An acceptor in a cubic valence band under uniaxial strain

The Luttinger parameters are γ₁ = 1, γ₂ = 0.1 and γ₃ = 0.3. With spin-3/2 matrices J, in effective atomic units, H = 0.625p² − 0.1Σ_a p_a²J_a² − 0.3Σ_(a<b) p_ap_b(J_aJ_b + J_bJ_a) − 0.25J_z² − 1/r. Enclose E, the lowest level with F_z = L_z + J_z ≡ 1/2 mod 4 and odd parity, in the 3D continuum.

Bounds, including intermediate ones, are rounded outwards (lower ones down, upper ones up), and each ε up to which W ≥ 0 is proved is rounded down. Gaps and percentages come from the printed numbers.

The bands' inverse masses are 0.8 and 1.2 along [001], and 0.4 and 1.6 along [111]. At p = 0 the states J_z = 3/2, 1/2, −1/2, −3/2 have energies −0.5625, −0.0625, −0.0625 and −0.5625, so the lowest edge is E₀ = −0.5625. The kinetic energy is ½p·Gp for a 12×12 matrix G, whose symmetric choice has eigenvalues 0.05756 (×4), 1.042 (×4), 1.7 (×2) and 2.1 (×2). The momenta commute, so −0.27iε_abc J_c + 0.27iε_abc J_c³ can be added to G_ab for free, which makes them 0.3920 (×4), 0.4043 (×4), 1.59875 (×2) and 2.80875 (×2).

The kinetic energy is at least 0.1955p², and the sector's lowest Coulomb level has n = 2, so E ≥ −1/(2·0.391·2²) − 0.5625 ≥ −0.8822. From above, the trial function r e^(−λr) with nℓ, m, spin = 2p, −1, 3/2 has ⟨H⟩ = 0.52λ² − 0.5λ − 0.5625, and λ = 0.48 gives E ≤ −0.6826.

To prove E ≥ ε, show that H − ε has no negative eigenvalue. For a share t of the kinetic energy, write H − ε = [t(p² + λ²)/2 − 1/r] + W. The bracket is diagonal in the Sturmians, which are Coulomb functions with the common exponent λ and ⟨1/r⟩ = 1. Its entries are tλn − 1, with n = radial nodes + ℓ + 1, so only the first few are negative. W is a sum of squares ‖Xψ‖². Projecting each Xψ on a few Sturmians can only lower it, and leaves a finite matrix (Bazley–Fox).

Now every square is projected on n ≤ N + 1 and ℓ ≤ max ℓ + 1. The upper bound is Rayleigh–Ritz's on n ≤ N, with its own λ, and both are checked in interval arithmetic.
N | max ℓ | functions | λ | t | lower | upper | gap/binding | seconds, given λ
2 | 1 | 3 | 0.9 | 0.39 | −0.724 | −0.687 | 0.27 | 0.08
3 | 2 | 6 | 0.85 | 0.39 | −0.7075 | −0.6923 | 0.11 | 0.09
4 | 3 | 16 | 0.85 | 0.38 | −0.7028 | −0.6987 | 0.030 | 0.09
6 | 5 | 47 | 1 | 0.27 | −0.70092 | −0.70024 | 0.0049 | 0.1
8 | 6 | 89 | 1.2 | 0.19 | −0.700592 | −0.700457 | 9.8e-4 | 0.1
11 | 7 | 212 | 1.2 | 0.19 | −0.700527 | −0.7005032 | 1.7e-4 | 0.3
15 | 8 | 356 | 1.5 | 0.12 | −0.7005109 | −0.7005072 | 2.7e-5 | 0.6
19 | 9 | 690 | 1.5 | 0.12 | −0.70050920 | −0.70050846 | 5.4e-6 | 2
The binding energy obeys 0.13800846 ≤ E₀ − E ≤ 0.13800920, and relative gaps use its lower end. The earlier lower bound falls short of the best upper one by 132% (G's least eigenvalue).

At N = 11 and ε = −0.700527, W = ½p·(G − 0.19)p + diag(0.001227, 0.501227, 0.501227, 0.001227).

Keeping only the lowest angular momenta, at N = 11 and the same λ, with t searched afresh:
max ℓ | its weight in ψ at N = 19 (uncertified) | lower | upper
1 | 0.9847 | −0.725 | −0.6931
3 | 0.0148 | −0.70101 | −0.70020
5 | 4.3e-4 | −0.700544 | −0.700487

At N = 11 and λ = 1.2, a small t leaves more Sturmians with tλn < 1, and a large t makes W ≥ 0 fail sooner:
t | 1/(tλ) | W ≥ 0 is proved up to ε = | lower
0.02 | 41.7 | −0.5769 | none found
0.05 | 16.7 | −0.5985 | none found
0.1 | 8.33 | −0.6345 | −0.700538
0.19 | 4.39 | −0.6993 | −0.700527
0.29 | 2.87 | −0.7713 | −0.7714

The best Ritz function's moments (uncertified), with the first trial's in brackets, are ⟨1/r⟩ ≈ 0.314 (0.240), ⟨r⟩ ≈ 4.17 (5.21), ⟨p²⟩ ≈ 0.416 (0.230), ⟨J_z⟩ ≈ 1.45 (1.50) and ⟨J_z²⟩ ≈ 2.17 (2.25).

Other levels, bounded the same way:
sector | level | lower | upper | level − E ≥ | ≤
F_z ≡ 3/2 mod 4, even | 1 | −1.16660 | −1.16623 | −0.46610 | −0.46572
F_z ≡ 1/2 mod 4, even | 1 | −0.7899 | −0.7881 | −0.0894 | −0.0875
F_z ≡ 3/2 mod 4, odd | 1 | −0.71779 | −0.71778 | −0.01729 | −0.01727

Varying the coefficient of J_z²:
coefficient of J_z² | E₀ | binding at least | at most
0 | 0 | 0.23004 | 0.23007
−0.125 | −9/32 | 0.15628 | 0.15630
−0.25 | −0.5625 | 0.13800 | 0.13801
−0.5 | −1.125 | 0.12881 | 0.12882
−1 | −2.25 | 0.12461 | 0.12463